The mean radius and mean inverse radius of an electron screened by a frozen 1s cloud, for l = 0

One particle moves in the 3D continuum with H = −½∇² + V, where V = −9/r + (−1/r − 19/2) exp(−19r). Its lowest state with angular momentum l = 0 is ψ, with energy E₀. Enclose the mean radius ⟨r⟩ and the mean inverse radius ⟨1/r⟩, using trial functions that are exp(−κr) times a polynomial of n terms. Bounds are rounded outwards. Widths are taken from the printed bounds; other table entries, intermediate steps and diagnostics use unrounded values.

The bound τ is rounded up, except where it multiplies another number. The table's energies E are rounded up too.

The cloud's potential is positive, so V ≥ −10/r, and the second l = 0 level is at least that Coulomb problem's, β = −25/2.

Take the radial trial function φ = (1 + r/8)g, with g = exp(−10r). Averages over the density g²r² are [rᵏ exp(−μr)] = 4000(k + 2)!/(20 + μ)^(k + 3). Hφ = hg, with h = 7/(8r) − 389/8 − 25r/4 + (−1/r − 77/8 − 19r/16) exp(−19r). The squared norm is 1 + 3/80 + 3/6400 = 6643/6400, while [(1 + r/8)h] ≈ 35/4 − 3105/64 − 2367/1280 − 3/128 − 4000/1521 − 2000/1521 − 2125/85683 − 0.0001579399 ≈ −45.6080 and [h²] ≈ 2005.86. So E ≈ −43.940, which before rounding leaves the variance σ² ≈ 1.7881. By Temple and Eckart, φ's angle to ψ has tan θ ≤ τ = σ/(β − E) = 1.3372/31.440 ≈ 0.0426.

A small angle alone does not bound an unbounded A. But expanding ⟨ψ|A|φ⟩ about either state shows that their means differ by at most τ(Δ + Δ_ψ), where Δ and Δ_ψ are the standard deviations of A in φ and ψ. For A = r, φ has ⟨A⟩ = 4035/26572 ≈ 0.1519 and ⟨A²⟩ = 1167/37960, so Δ = 0.08766. The gap limits ψ's spread: Aψ's excited part has the energy ½⟨A′²⟩, so Δ_ψ² ≤ ⟨A′²⟩/(2(β − E)) ≤ 0.1262². So ⟨A⟩ ≤ 0.1519 + 0.04253×(0.08766 + 0.1262) ≈ 0.1610. From below, A ≥ 0 is enough (Weinhold): ⟨A⟩ ≥ ⟨ψ|A|φ⟩²/0.1519 ≥ (0.1519 − 0.04253×0.08766)²/(0.1519(1 + τ²)) ≈ 0.1442.

For A = 1/r, φ has ⟨A⟩ = 65615/6643 ≈ 9.877 and ⟨A²⟩ = 99700/511, so Δ = 9.877. For l = 0, the kinetic energy T obeys T/2 − 10/r ≥ −100, so T ≤ 2(H + 100), and Hardy's 1/r² ≤ 8T gives Δ_ψ² ≤ 897.0 − ⟨A⟩² ≤ 28.56², with the lower bound found next. So ⟨A⟩ ≤ 9.877 + 0.04253×(9.877 + 28.56) ≈ 11.52. From below, A ≥ 0 is enough (Weinhold): ⟨A⟩ ≥ ⟨ψ|A|φ⟩²/9.877 ≥ (9.877 − 0.04253×9.877)²/(9.877(1 + τ²)) ≈ 9.038.

Each row takes the round κ with the least τ, in a range set by a numerical estimate of ⟨r⟩, with round coefficients up to n = 2 and Ritz vectors beyond, all evaluated in exact rationals. The times leave out the search:
n | κ | ms | E | σ | τ | ⟨r⟩ in φ | in ψ | ⟨1/r⟩ in φ | in ψ
1 | 10 | 0.6 | −43.9110 | 1.76 | 0.0560 | 0.1500 | [0.140, 0.162] | 10.00 | [8.8, 12.2]
2 | 10 | 0.7 | −43.9396 | 1.34 | 0.0426 | 0.1519 | [0.144, 0.161] | 9.877 | [9.0, 11.6]
3 | 11 | 2 | −43.9623 | 0.0522 | 0.00167 | 0.15574 | [0.15543, 0.15610] | 9.694 | [9.661, 9.758]
4 | no smaller τ found | – | – | – | – | – | – | – | –
6 | 13 | 6 | −43.9623 | 0.0193 | 0.000614 | 0.15575 | [0.15563, 0.15589] | 9.694 | [9.682, 9.718]
8 | 14 | 9 | −43.9623 | 0.00211 | 6.71×10⁻⁵ | 0.155749 | [0.155736, 0.155764] | 9.6942 | [9.6928, 9.6968]
12 | 15 | 21 | −43.9623 | 2.16×10⁻⁵ | 6.86×10⁻⁷ | 0.15574910 | [0.15574897, 0.15574925] | 9.694169 | [9.694155, 9.694196]

The last intervals are 0.00018% and 0.00042% of their middles wide. Finite differences (uncertified) give ⟨r⟩ = 0.1557 and ⟨1/r⟩ = 9.694, and the rest of the spectrum from −10.5, so β keeps 94% of the gap. The worked φ's true tan θ is 0.023, against 0.043. For ⟨r⟩, the true Δ_ψ is 0.0908, against the last row's bound of 0.127.